An electron in a layer with a Coulomb-like wall potential and an electric field: local-energy bounds

In effective atomic units, H = −½ d²/dz² − 0.25/z + 0.005z − 0.5/(10 − z) acts in the 1D continuum region 0 < z < 10, with ψ = 0 on both walls. The electric force is 0.005, towards the left wall. Bound E, the lowest level, from both sides.

Bounds are rounded outwards (lower ones down, upper ones up). Gaps come from the printed numbers.

Put z = 10x and write ψ = f(x). On 0 < x < 1,
  Hf = [−(x − x²)f″ − (5 + 5x − 10x² + 10x³)f]/(200x − 200x²).
The boundary conditions are f(0) = 0 and f(1) = 0. If f > 0 inside, E lies between the extremes of the local energy e = Hf/f (Barta). For e to stay finite, f needs f″(0) = −5f′(0) and f″(1) = 10f′(1).

For f = a₀ + a₁x + a₂x² + a₃x³ + a₄x⁴ that means a₀ = 0, 5a₁ + 2a₂ = 0, a₀ + a₁ + a₂ + a₃ + a₄ = 0 and 5a₁ + 9a₂ + 12a₃ + 14a₄ = 0, so f = 4x − 10x² + 7x³ − x⁴ = x(1 − x)(4 − 6x + x²). It has a zero between 0 and 4/5, since f(4/5) = −16/625, and gives no bound.

Degree 8 allows:
  f = x(1 − x)(2 − 3x + 7x² − 8x³ + 15x⁴ − 15x⁵ + 10x⁶) = 2x − 5x² + 10x³ − 15x⁴ + 23x⁵ − 30x⁶ + 25x⁷ − 10x⁸,
  f′ = 2 − 10x + 30x² − 60x³ + 115x⁴ − 180x⁵ + 175x⁶ − 80x⁷,
  f″ = −10 + 60x − 180x² + 460x³ − 900x⁴ + 1050x⁵ − 560x⁶,
  (200x − 200x²)·Hf = −55x² + 235x³ − 685x⁴ + 1470x⁵ − 2165x⁶ + 2015x⁷ − 1165x⁸ + 600x⁹ − 350x¹⁰ + 100x¹¹,
  e = (−11 + 25x − 76x² + 117x³ − 123x⁴ + 40x⁵ − 30x⁶ + 20x⁷)/(80 − 120x + 280x² − 320x³ + 600x⁴ − 600x⁵ + 400x⁶).
Expand both polynomials in x^j(1 − x)^(7 − j):
j | numerator | denominator | ratio
0 | −11 | 80 | −0.1375
1 | −52 | 440 | −0.1182
2 | −157 | 1240 | −0.1266
3 | −273 | 2080 | −0.1313
4 | −300 | 2520 | −0.1190
5 | −243 | 1960 | −0.1240
6 | −158 | 960 | −0.1646
7 | −38 | 320 | −0.1188
The denominators are positive, so f has no other zero and e is a weighted mean of the ratios. Rows 6 and 1, rounded outwards, prove −0.1646 ≤ E ≤ −0.1181. Subdivision sharpens that to −0.1375 ≤ E ≤ −0.1187, with e least at x = 0.

Degree 10 does better:
  f = x(1 − x)(4 − 6x + 13x² − 8x³ + 12x⁴ − 12x⁵ + 25x⁶ − 22x⁷ + 11x⁸) = 4x − 10x² + 19x³ − 21x⁴ + 20x⁵ − 24x⁶ + 37x⁷ − 47x⁸ + 33x⁹ − 11x¹⁰,
  f′ = 4 − 20x + 57x² − 84x³ + 100x⁴ − 144x⁵ + 259x⁶ − 376x⁷ + 297x⁸ − 110x⁹,
  f″ = −20 + 114x − 252x² + 400x³ − 720x⁴ + 1554x⁵ − 2632x⁶ + 2376x⁷ − 990x⁸,
  (200x − 200x²)·Hf = −104x² + 361x³ − 782x⁴ + 1415x⁵ − 2654x⁶ + 4531x⁷ − 5398x⁸ + 4046x⁹ − 1940x¹⁰ + 855x¹¹ − 440x¹² + 110x¹³,
  e = (−104 + 153x − 372x² + 518x³ − 1246x⁴ + 1521x⁵ − 1110x⁶ + 305x⁷ − 220x⁸ + 110x⁹)/(800 − 1200x + 2600x² − 1600x³ + 2400x⁴ − 2400x⁵ + 5000x⁶ − 4400x⁷ + 2200x⁸).
Expand both polynomials in x^j(1 − x)^(9 − j):
j | numerator | denominator | ratio
0 | −104 | 800 | −0.13000
1 | −783 | 6000 | −0.13050
2 | −2892 | 21800 | −0.13266
3 | −6538 | 50200 | −0.13024
4 | −10486 | 81000 | −0.12946
5 | −12353 | 93400 | −0.13226
6 | −10314 | 78400 | −0.13156
7 | −5861 | 46000 | −0.12741
8 | −2294 | 17000 | −0.13494
9 | −445 | 3400 | −0.13088
Rows 8 and 7, rounded outwards, prove −0.13495 ≤ E ≤ −0.12741. Subdivision sharpens that to −0.13186 ≤ E ≤ −0.13000, with e least near x = 0.89.

The next level is Δ ≈ 0.104 higher. Polynomials fitted to flatten e about a numerical solution's energy, checked exactly, give:
degree | lower | upper | gap/Δ | seconds
6 | −0.159 | −0.085 | 0.71 | 0.008
8 | −0.1340 | −0.1278 | 0.060 | 0.01
10 | −0.13133 | −0.13105 | 0.0027 | 0.01
12 | −0.1311971 | −0.1311897 | 7.1e-5 | 0.02
15 | −0.131193425 | −0.131193405 | 1.9e-7 | 0.03

At E ≈ −0.1312 the eigenfunction's series begins x − 2.5x² + 4.79x³ − 5.38x⁴ + 4.73x⁵, and f/4 begins x − 2.5x² + 4.75x³ − 5.25x⁴ + 5x⁵. The printed f of degree 10 has ⟨z⟩ ≈ 6.383, against 6.394 for the eigenfunction (both uncertified). Its bounds are 0.018 Δ apart, while its mean energy is only 8.0e-6 Δ above E (from unrounded values).

The lowest level of H + gz is concave in g, with slope ⟨z⟩. Local-energy bounds put it above −0.13055443 at g = 0.0001, above −0.13183313 at g = −0.0001 and below −0.13119341 at g = 0. The two chords give 6.3898 ≤ ⟨z⟩ ≤ 6.3972.